Lower bounds from smaller clusters, for charges (+4, −1, −1, −1, −1) of masses (∞, 2, 2, 2, 1) in a plane

Five point charges move in a continuous plane, with H = Σ pᵢ²/2mᵢ + Σᵢ<ⱼ qᵢqⱼ/rᵢⱼ and ħ = 1. Particles 1 to 5 have charges +4, −1, −1, −1, −1 and masses ∞, 2, 2, 2, 1. E is the bottom of the spectrum. No exclusion principle is imposed, as if identical particles were bosons or all had different internal states. Labels such as 12 name groups of particles. Bound E by splitting H.

Bounds are rounded outwards (lower ones down, upper ones up). Gaps, and percentages of them, come from the printed numbers.

If H is split into pieces, E is at least the sum of their ground energies. An attraction −g/r with kinetic energy νk²/2, where the momentum k is conjugate to the separation, has the ground energy −2g²/ν. An isolated pair has ν = 1/mᵢ + 1/mⱼ:
attracting pairs | g | ν | energy alone
12, 13, 14 | 4 | 0.5 | −64
15 | 4 | 1 | −32

Drop the repulsions (23, 24, 25, 34, 35, 45) and divide each particle's kinetic energy equally among its attractions. Rounded down, the pairs get ν₁₂ = ν₁₃ = ν₁₄ = 0.5; ν₁₅ = 1, so E ≥ −2[3 × 16/0.5 + 16/1] = −224.00. Letting each k mix in the other particles' momenta was found to gain under 2%.

A triple can also keep part of a repulsion. Each takes a positive part of the kinetic form, which fixes its three ν (rounded here, with their shares of the isolated values; the rest of each is spent in triples that lack that pair). Its energy is at least inf (hφ)/φ for its Hamiltonian h and any φ > 0 (Barta). Here log φ is a polynomial of 255 terms in compactified distances, and Bernstein expansions verify the infimum. With optimized shares:
123 (and likewise 124, 134): potential −1.62/r₁₂ − 1.62/r₁₃ + 1/r₂₃, with ν₁₂ = 0.1987 (40%), ν₁₃ = 0.1987 (40%), ν₂₃ = 0.3639 (36%). Its pair 12 alone would have −26.42, and the triple is above −36.698.
125 (and likewise 135, 145): potential −0.76/r₁₂ − (4/3)/r₁₅ + 1/r₂₅, with ν₁₂ = 0.1021 (20%), ν₁₅ = 0.3323 (33%), ν₂₅ = 0.3823 (25%). Its pair 12 alone would have −11.31, and the triple is above −12.928.
So E ≥ −3 × 36.698 − 3 × 12.928 ≥ −148.88.

From above, 300 correlated Gaussians give E ≤ −145.71, in ball arithmetic. Relative to that energy:
pieces | E ≥ | gap | seconds
pairs, equal shares | −224.00 | 54% | –
triples | −148.88 | 2.2% | 57
Thus −148.88 ≤ E ≤ −145.71, from the row for triples. Triples close 96% of the gap that pairs leave.

The rest is uncertified. The triples' own trial energies add up to −147.90, so up to about 31% of their gap comes from bounding them, and the rest from the splitting. With the repulsions dropped, the best triples would give about −224. In the Gaussian state the repulsion is 43.2 (23, 24, 34) and 18.7 (25, 35, 45), or 79% of the pairs' gap of 78.29. Each triple's mean in that state exceeds its bound. The last column is the loss, relative to |E|, of the best splitting without that triple and its copies.
triple | mean | excess, over all copies | loss without it
123 (×3) | −36.099 | 1.797 | 33%
125 (×3) | −12.474 | 1.362 | 18%

The relaxations' optimal ⟨1/r⟩, beside the Gaussian state's:
pairs | coupling | triples' optimum | Gaussians
12, 13, 14 | −4 | 27 | 26.8
15 | −4 | 8.5 | 7.82
23, 24, 34 | +1 | 13 | 14.4
25, 35, 45 | +1 | 5.9 | 6.22